Cutting an acyclic C₁₄H₁₆ cation into fragments: lower bounds in the extended Hubbard model

The neutral parent is C₁₄H₁₆, with the SMILES [CH2]C(=C)C(C=C)=CC(C=C)=C([CH2])C=C. Its 14 carbons, numbered in that order, have one π orbital each, and the 13 bonds are 1–2–3, 4–5–6, 7–8–9–10, 11–12, 13–14, 2–4, 4–7, 8–11 and 11–13. The Hamiltonian is H = −t Σ hᵢⱼ + U Σ nᵢ↑nᵢ↓ + V Σ (nᵢ − 1)(nⱼ − 1), where hᵢⱼ = Σσ (c†ᵢσ cⱼσ + h.c.) hops along a bond. Here t = 1, U = 3 and V = 1 on the bonds, so energies are in units of t.

We bound E₀, the lowest energy of this finite lattice model with 13 π electrons, using interacting pieces of at most six atoms.

Bounds are rounded outwards (lower ones down, upper ones up, after a tiny safety margin that can shift even round values). Gaps and percentages come from the printed numbers.

From above, the best determinant found gives −10.483 and a matrix-product state of bond dimension 200 gives E₀ ≤ −11.595, with a hopping energy of −15.1. For a lower bound, put xᵢ = nᵢ − 1 and qᵢ = xᵢ²/2. Since Σxᵢ = −1, the on-site terms equal 3Σqᵢ − 1.5, and any multiple μ(Σxᵢ + 1) can be subtracted. If H is cut into pieces, E₀ is at least the sum of their lowest eigenvalues, each taken over all electron numbers N and spins S (Anderson's bound).

Start with the bonds. Each term is shared equally among those of the 13 pieces that contain it. Here μ = −1.8, which leaves a constant of 0.3. Like pieces share a row.

piece | how many | N, S | energy ≥
−h₁₂ + 3q₁ + q₂ + 1.8x₁ + 0.6x₂ + x₁x₂ | 3 | 2, 0 | −1.774
−h₂₄ + q₂ + q₄ + 0.6(x₂ + x₄) + x₂x₄ | 2 | 2, 0 | −2.001
−h₄₅ + q₄ + 1.5q₅ + 0.6x₄ + 0.9x₅ + x₄x₅ | 5 | 2, 0 | −1.899
−h₅₆ + 1.5q₅ + 3q₆ + 0.9x₅ + 1.8x₆ + x₅x₆ | 3 | 2, 0 | −1.576

So E₀ ≥ 0.3 − 3×1.774 − 2×2.001 − 5×1.899 − 3×1.576 = −23.247. The pieces' ground states disagree: ⟨q₅⟩ is 0.203 in {5, 6} but 0.239 in {4, 5} (the symmetry-averaged trial state has 0.178). Moving a little of a term to the piece where it contributes the higher energy raises the sum.

The next table tunes the shares, then adds a free-electron piece that spans the whole graph (its minimum is −Σ|one-electron levels|), and then lets overlapping pieces trade terms Sᵢ·Sⱼ, xᵢxⱼ and longer hops that cancel in the sum. Each entry has its own tuned μ. A piece that lies inside a larger one is dropped.

pieces | how many | atoms in each | equal | tuned | free piece | trades | gap/hopping energy | seconds
bonds | 13 | 2 | −23.221 | −22.365 | −15.165 | −15.165 | 24% | 2.7
stars (an atom and its neighbours) | 8 | 3–4 | −13.836 | −12.658 | −12.651 | −12.561 | 6.4% | 4.5
connected triples | 16 | 3 | −16.065 | −14.429 | −13.508 | −13.420 | 12% | 7.1
connected sets of four | 22 | 4 | −16.265 | −12.621 | −12.597 | −12.388 | 5.3% | 31
bonds with all their neighbours | 7 | 5–6 | −14.205 | −12.295 | −12.289 | −11.981 | 2.6% | 33

For the bonds with all their neighbours, the three steps remove 73%, 0.2% and 12% of the equal shares' gap.

Here is a whole certificate on the bonds with all their neighbours, with the shares from the column “tuned” rounded. Here μ = −0.9, which leaves a constant of −0.6. One piece is left with no terms. A piece's slack is its mean in the trial state less its bound.

piece | copies | N, S | energy ≥ | slack
−(h₁₂ + h₂₃) − 0.8h₂₄ − 0.2h₄₅ − 0.35h₄₇ + 3(q₁ + q₃) + 2.9q₂ + 1.3q₄ + 0.05q₅ + 0.2q₇ + 0.9(x₁ + x₃) + 0.85x₂ + 0.35x₄ + 0.15x₇ + x₁x₂ + x₂x₃ + 0.7x₂x₄ + 0.25(x₄x₅ + x₄x₇) | 1 | 6, 1 | −2.770 | 0.132
−0.2h₂₄ − 0.8h₄₅ − 0.35h₄₇ − h₅₆ + 0.1q₂ + 1.5q₄ + 2.95q₅ + 3q₆ + 0.4q₇ + 0.05x₂ + 0.4x₄ + 0.9(x₅ + x₆) + 0.2x₇ + 0.3x₂x₄ + 0.75x₄x₅ + 0.4x₄x₇ + x₅x₆ | 1 | 4, 0 | −2.230 | 0.152
0.05q₇ | 1 | 1, 1/2 | −0.001 | 0.011
−0.3h₄₇ − 0.65h₇₈ − 0.2h₈₉ − 0.25h₈,₁₁ + 0.2q₄ + 1.95q₇ + 1.15q₈ + 0.15(q₉ + q₁₁) + 0.15x₄ + 0.4x₇ + 0.45x₈ + 0.05(x₉ + x₁₁) + 0.35x₄x₇ + 0.5x₇x₈ + 0.25(x₈x₉ + x₈x₁₁) | 1 | 5, 1/2 | −1.328 | 0.220
−0.35h₇₈ − 0.8h₈₉ − 0.2h₈,₁₁ − h₉,₁₀ + 0.4q₇ + 1.55q₈ + 2.85q₉ + 3q₁₀ + 0.1q₁₁ + 0.15x₇ + 0.4x₈ + 0.85x₉ + 0.9x₁₀ + 0.05x₁₁ + 0.5x₇x₈ + 0.75x₈x₉ + 0.3x₈x₁₁ + x₉x₁₀ | 1 | 4, 0 | −2.244 | 0.146
−0.55h₈,₁₁ − (h₁₁,₁₂ + h₁₁,₁₃ + h₁₃,₁₄) + 0.3q₈ + 2.75q₁₁ + 3(q₁₂ + q₁₃ + q₁₄) + 0.05x₈ + 0.8x₁₁ + 0.9(x₁₂ + x₁₃ + x₁₄) + 0.45x₈x₁₁ + x₁₁x₁₂ + x₁₁x₁₃ + x₁₃x₁₄ | 1 | 5, 1/2 | −3.173 | 0.089

So E₀ ≥ −0.6 − 2.770 − 2.230 − 0.001 − 1.328 − 2.244 − 3.173 = −12.346. The slacks add up to 0.750, which is this certificate's gap up to rounding, and 29% of that lies in the piece on {4, 7, 8, 9, 11}. The best entry in the table of all the cuts gives −11.981 ≤ E₀ ≤ −11.595.